18 + 10 unequal charges on the sphere S² with the logarithmic repulsion −ln r

28 classical particles lie on the unit sphere in ℝ³: 18 of kind A with charge q = 1 and 10 of kind B with charge q = 2. A pair at chord distance r has the energy qq′ times −ln r. Enclose the lowest total energy E₀.

Bounds are rounded outwards (lower ones down, upper ones up). Unless stated otherwise, gaps come from the printed bounds, and shares of the gap are rounded so that they add up.

With t = x·y = 1 − r²/2, two unit charges have f(t) = −½ ln(2 − 2t). The zonal polynomials of S² are P₁ = t, P₂ = (3t² − 1)/2, P₃ = (5t³ − 3t)/2, P₄ = (35t⁴ − 30t² + 3)/8, … By the addition theorem, Σ_ij z_i z_j P_k(t_ij) ≥ 0 for any weights z.

First take z = q. Then any h = Σ c_k P_k ≤ f with c₁, c₂, … ≥ 0 gives E₀ ≥ [1444c₀ − 58h(1)]/2, as Σq = 38 and Σq² = 58. That is the Delsarte–Yudin problem for M = 722/29 ≈ 24.897 equal particles. If their low multipoles vanished, a particle's partners would have Σ t^j = M⟨t^j⟩ − 1, with the uniform average ⟨t^j⟩, that is −1, 7.2989, −1, 3.9793, −1, 2.5567, … The best h of degree m touches f at the nodes t of their Gauss or Radau rule, with weights w, and proves 29 Σ w f. The table skips some m, and uses the unrounded t and w.
m | t (w) | f(t) | lower bound
1 | −0.042 (23.9) | −0.3671 | −254.4
2 | −1 (5.94), 0.275 (17.96) | −0.6931, −0.1857 | −216.2
3 | −0.599 (11.82), 0.503 (12.08) | −0.5813, 0.003264 | −198.1
4 | −1 (2.6), −0.331 (12.04), 0.604 (9.25) | −0.6931, −0.4896, 0.1167 | −191.97
5 | −0.791 (6.41), −0.071 (10.36), 0.673 (7.13) | −0.6380, −0.3808, 0.2129 | −188.87
7 | −0.886 (3.56), −0.448 (6.99), 0.165 (7.77), 0.719 (5.57) | −0.6639, −0.5317, −0.2563, 0.2890 | −187.488

A single h touches f at the same t for all pairs, whatever their charges. Instead give pairs of the kinds a and b their own h_ab = c_ab + Σ G_k[a, b] P_k ≤ f. If the matrices G_k are positive semidefinite, each multipole term T_k = ½ Σ_ij q_i q_j G_k[a_i, a_j] P_k(t_ij) is nonnegative, and E is a constant plus Σ_pairs qq′(f − h_ab) + Σ T_k. A certificate of degree 4, checked in interval arithmetic, is
h_AA = −0.23025 + 0.6636 P₁ + 0.2848 P₂ + 0.1353 P₃ + 0.0511 P₄
h_AB = −0.23181 + 0.6522 P₁ + 0.2703 P₂ + 0.1188 P₃ + 0.0392 P₄
h_BB = −0.23438 + 0.641 P₁ + 0.2566 P₂ + 0.1046 P₃ + 0.0302 P₄
The G_k pass an exact positivity test, with determinants 2.8×10⁻⁶, 1.8×10⁻⁵, 3.9×10⁻⁵, 6.6×10⁻⁶. The constant is qq′c_ab for each pair, less ½q² Σ_k G_k[a, a] for each particle:
E₀ ≥ 153 × (−0.23025) + 360 × (−0.23181) + 180 × (−0.23438) − 9 × 1.1348 − 20 × 1.0324 = −191.72945.

Semidefinite programs give the best certificates. The middle columns are the dual optimum's nearest shell with at least 0.05 partners, as t (partners), and are uncertified.
degree | A around A | A around B | B around B | lower bound | seconds
1 | −0.012 (17) | −0.04 (18) | −0.07 (9) | −254.4 | 0.07
2 | 0.316 (13.33) | 0.277 (12.99) | 0.236 (7.06) | −216.1 | 0.1
4 | 0.66 (7.83) | 0.604 (5.64) | 0.545 (4.36) | −191.71 | 0.2
6 | 0.778 (5) | 0.701 (3.5) | 0.62 (3.42) | −187.364 | 0.3
9 | 0.816 (2.81) | 0.726 (4.49) | 0.617 (2.24) | −186.724 | 0.4
15 | 0.815 (2.85) | 0.731 (4.2) | 0.634 (2.12) | −186.6629 | 0.8
24 | 0.816 (2.49) | 0.731 (4.71) | 0.633 (1.72) | −186.6620 | 1.7

The best of 800 numerical descents (point group C1) has its nearest pairs in these ranges (up to four in a row).
pairs | t (partners) | energy of all such pairs
A around A | 0.84 to 0.73 (3.22), 0.59 to −0.99 (13.78) | −33.0709
A around B | 0.77 to 0.66 (3.6), 0.36 to 0.11 (4), 0.01 to −0.99 (10.4) | −101.9110
B around B | 0.66 to 0.59 (2.6), 0.19 to −0.01 (2.4), −0.14 to −0.23 (0.8), −0.31 (0.2) | −51.6186
So −186.6620 ≤ E₀ ≤ −186.6005. Relative to the correlation energy (the 52.75 saved over random positions), the gap is 1.7% with a single h of degree 7, and with matrices 129% at degree 1, 56% at 2, 9.7% at 4, 1.4% at 6, 0.23% at 9, 0.12% at 15 and 0.12% at 24.

From unrounded values, the last gap comes from f − h on AB pairs (21%), f − h on AA pairs (17%), T₈ (11%), T₁₀ (9%) and other terms, each no larger (42% in all). In the degree-24 certificate, the top eigenvectors of G₁, G₂, …, times the charges, weight a B 1.95, 1.84, 1.68, 1.46, 1.18, 0.84, 0.41 times as much as an A, against the charge ratio 2.